Order of two Bloch levels at Z in an orthorhombic lattice with space group Pmma

A particle in the infinite continuum has H = −∇² + V, with

V = 0.2 C₁ − 0.1 C₂ − 0.2 C₃
C₁ = sin x sin z
C₂ = cos y
C₃ = cos y cos z

The coordinates are the phases bᵢ·r of the cell's reciprocal basis, so ∇² = ∂x² + 1.5∂y² + 0.5∂z², with energies in units of ħ²b₁²/2m. Reciprocal vectors G = (h, j, l) have integer entries, and |G|² = h² + 1.5j² + 0.5l².

At Bloch vector k = (0, 0, 1/2), sector A is even under (x, y, z) → (−x + π, y, z) and (x, −y, z), and odd under (x + π, y, −z). Sector B is even under (−x + π, y, z), (x + π, y, −z) and (x, −y, z). Bound their lowest levels, E_A and E_B, and Δ = E_B − E_A.

Bounds are rounded outwards (lower ones down, upper ones up). Percentages, and bounds on Δ for this V, come from the printed numbers.

Term by term V ≥ −(0.2×1 + 0.1×1 + 0.2×1) = −0.5, and subdividing the cell proves V ≥ v = −0.383.

Sector A has symmetrized waves of kinetic energy 0.125, 1.125, 1.125, …, of which ten are needed.

function | kinetic energy t | mean square
f₁ = sin(z/2) | 0.125 | 1/2
f₂ = sin x cos(z/2) | 1.125 | 1/4
f₃ = sin(3z/2) | 1.125 | 1/2
f₄ = cos y sin(z/2) | 1.625 | 1/4
f₅ = sin x cos(3z/2) | 2.125 | 1/4
f₆ = sin x cos y cos(z/2) | 2.625 | 1/8
f₇ = cos y sin(3z/2) | 2.625 | 1/4
f₈ = sin x cos y cos(3z/2) | 3.625 | 1/8
f₉ = cos 2x sin(z/2) | 4.125 | 1/4
f₁₀ = cos 2x sin(3z/2) | 5.125 | 1/4

C₁f₁ = (1/2) f₂ − (1/2) f₅
C₂f₁ = f₄
C₃f₁ = −(1/2) f₄ + (1/2) f₇
Vf₁ = 0.1 f₂ − 0.1 f₅ − 0.1 f₇
C₁f₂ = (1/4) f₁ + (1/4) f₃ − (1/4) f₉ − (1/4) f₁₀
C₂f₂ = f₆
C₃f₂ = (1/2) f₆ + (1/2) f₈
Vf₂ = 0.05 f₁ + 0.05 f₃ − 0.2 f₆ − 0.1 f₈ − 0.05 f₉ − 0.05 f₁₀

So f₁ has energy θ = 0.125, and squared couplings (after normalization) w₂ = 0.1²/2 = 0.005, w₅ = 0.1²/2 = 0.005 and w₇ = 0.1²/2 = 0.005. Orthogonal to f₁ and f₂, H ≥ t + v ≥ 1.125 − 0.383 = 0.742. So E = 0.1145 is a lower bound if the Schur complement of H − E on f₁ and f₂ is nonnegative. Each other function lowers that by at most the product of its couplings over t + v − E, which leaves 1/2 × [[a, b], [b, c]], with
a = 0.0105 − 0.005/1.6275 − 0.005/2.1275 ≥ 0.00507
c = 0.50525 − 0.0025/0.6275 − 0.01/2.1275 − 0.0025/3.1275 − 0.00125/3.6275 − 0.00125/4.6275 ≥ 0.49515
b = 0.05
As a > 0 and ac ≥ b², E_A ≥ 0.1145. From above, f₁ + u f₂ has energy (0.125 + 0.1 u + 0.5625 u²)/(1 + 0.5 u²), and u = −0.1 gives E_A ≤ 0.1201.

Sector B starts at t = 0.125, 1.125, 1.125, …, of which ten are needed.

function | t | mean square
g₁ = cos(z/2) | 0.125 | 1/2
g₂ = sin x sin(z/2) | 1.125 | 1/4
g₃ = cos(3z/2) | 1.125 | 1/2
g₄ = cos y cos(z/2) | 1.625 | 1/4
g₅ = sin x sin(3z/2) | 2.125 | 1/4
g₆ = sin x cos y sin(z/2) | 2.625 | 1/8
g₇ = cos y cos(3z/2) | 2.625 | 1/4
g₈ = sin x cos y sin(3z/2) | 3.625 | 1/8
g₉ = cos 2y cos(z/2) | 6.125 | 1/4
g₁₀ = cos 2y cos(3z/2) | 7.125 | 1/4

C₁g₁ = (1/2) g₂ + (1/2) g₅
C₂g₁ = g₄
C₃g₁ = (1/2) g₄ + (1/2) g₇
Vg₁ = 0.1 g₂ − 0.2 g₄ + 0.1 g₅ − 0.1 g₇
C₁g₄ = (1/2) g₆ + (1/2) g₈
C₂g₄ = (1/2) g₁ + (1/2) g₉
C₃g₄ = (1/4) g₁ + (1/4) g₃ + (1/4) g₉ + (1/4) g₁₀
Vg₄ = −0.1 g₁ − 0.05 g₃ + 0.1 g₆ + 0.1 g₈ − 0.1 g₉ − 0.05 g₁₀

Here θ = 0.125, and w₂ = 0.1²/2 = 0.005, w₄ = 0.2²/2 = 0.02, w₅ = 0.1²/2 = 0.005 and w₇ = 0.1²/2 = 0.005. Keeping g₁ and g₄, with E = 0.0986 below 1.125 − 0.383:
a = 0.0264 − 0.005/0.6434 − 0.005/1.6434 − 0.005/2.1434 ≥ 0.01325
c = 0.7632 − 0.0025/0.6434 − 0.0025/2.1434 − 0.0025/3.1434 − 0.005/5.6434 − 0.00125/6.6434 ≥ 0.75627
b = −0.1
As a > 0 and ac ≥ b², E_B ≥ 0.0986. From above, g₁ + u g₄ has energy (0.125 − 0.2 u + 0.8125 u²)/(1 + 0.5 u²), and u = 0.13 gives E_B ≤ 0.1118.

So far −0.0215 ≤ Δ ≤ −0.0027, which already puts B lower. Now let P project on a sector's n functions of least kinetic energy, listed above or not. Ritz's upper bound ignores the rest. Schur's lower bound keeps the couplings to them, but lowers V to −0.383 among them. Aronszajn's lowers W = V + 0.383 ≥ 0 to WP(PWP)⁻¹PW, and also bounds the second level, which Temple's inequality needs.

sector | n | Ritz (upper) | Schur | Aronszajn | Temple | (upper − best lower)/splitting | time
A | 1 | 0.125 | 0.111 | 0.112 | 0.100 | 99% | 4 ms
A | 3 | 0.1201 | 0.1145 | 0.1146 | 0.1088 | 42% | 4 ms
A | 7 | 0.115482 | 0.115463 | 0.115463 | 0.115398 | 0.15% | 4 ms
A | 17 | 0.1154664 | 0.1154652 | 0.1154652 | 0.1154581 | 0.0092% | 5 ms
A | 39 | 0.11546532 | 0.11546531 | 0.11546531 | 0.11546531 | 7.7×10⁻⁵% | 7 ms
B | 1 | 0.125 | 0.094 | 0.096 | 0.068 | 222% | 5 ms
B | 3 | 0.121 | 0.097 | 0.098 | 0.087 | 176% | 4 ms
B | 7 | 0.102487 | 0.102385 | 0.102387 | 0.102058 | 0.77% | 4 ms
B | 17 | 0.1024004 | 0.1023941 | 0.1023941 | 0.1023559 | 0.048% | 5 ms
B | 39 | 0.10239446 | 0.10239445 | 0.10239445 | 0.10239437 | 7.7×10⁻⁵% | 7 ms

Hence −0.01307087 ≤ Δ ≤ −0.01307085, and B is lower. Among all the levels at this k (uncertified), E_A is band 2 and E_B is band 1.

First-order perturbation theory gives Δ = 0, missing the splitting. Second order gives 0.125 − 0.005/1 − 0.005/2 − 0.005/2.5 ≈ 0.115500 for A, which is provably too high, by about 0.27% of |Δ|. For B it gives 0.125 − 0.005/1 − 0.02/1.5 − 0.005/2 − 0.005/2.5 ≈ 0.102167, which is provably too low, by about 1.7% of |Δ|.

By Hellmann–Feynman, ⟨C⟩ is a level's slope in that term's amplitude. Every term has mean 0 in f₁ and g₁. The means in the converged states are uncertified, and the last column is proved.

term | mean in state A | in state B | Δ without the term
C₁ | −0.08 | −0.07 | [−0.0133, −0.0132]
C₂ | 0.001 | 0.13 | [−0.000001, 0.000001]
C₃ | 0.02 | 0.09 | [−0.000001, 0.000001]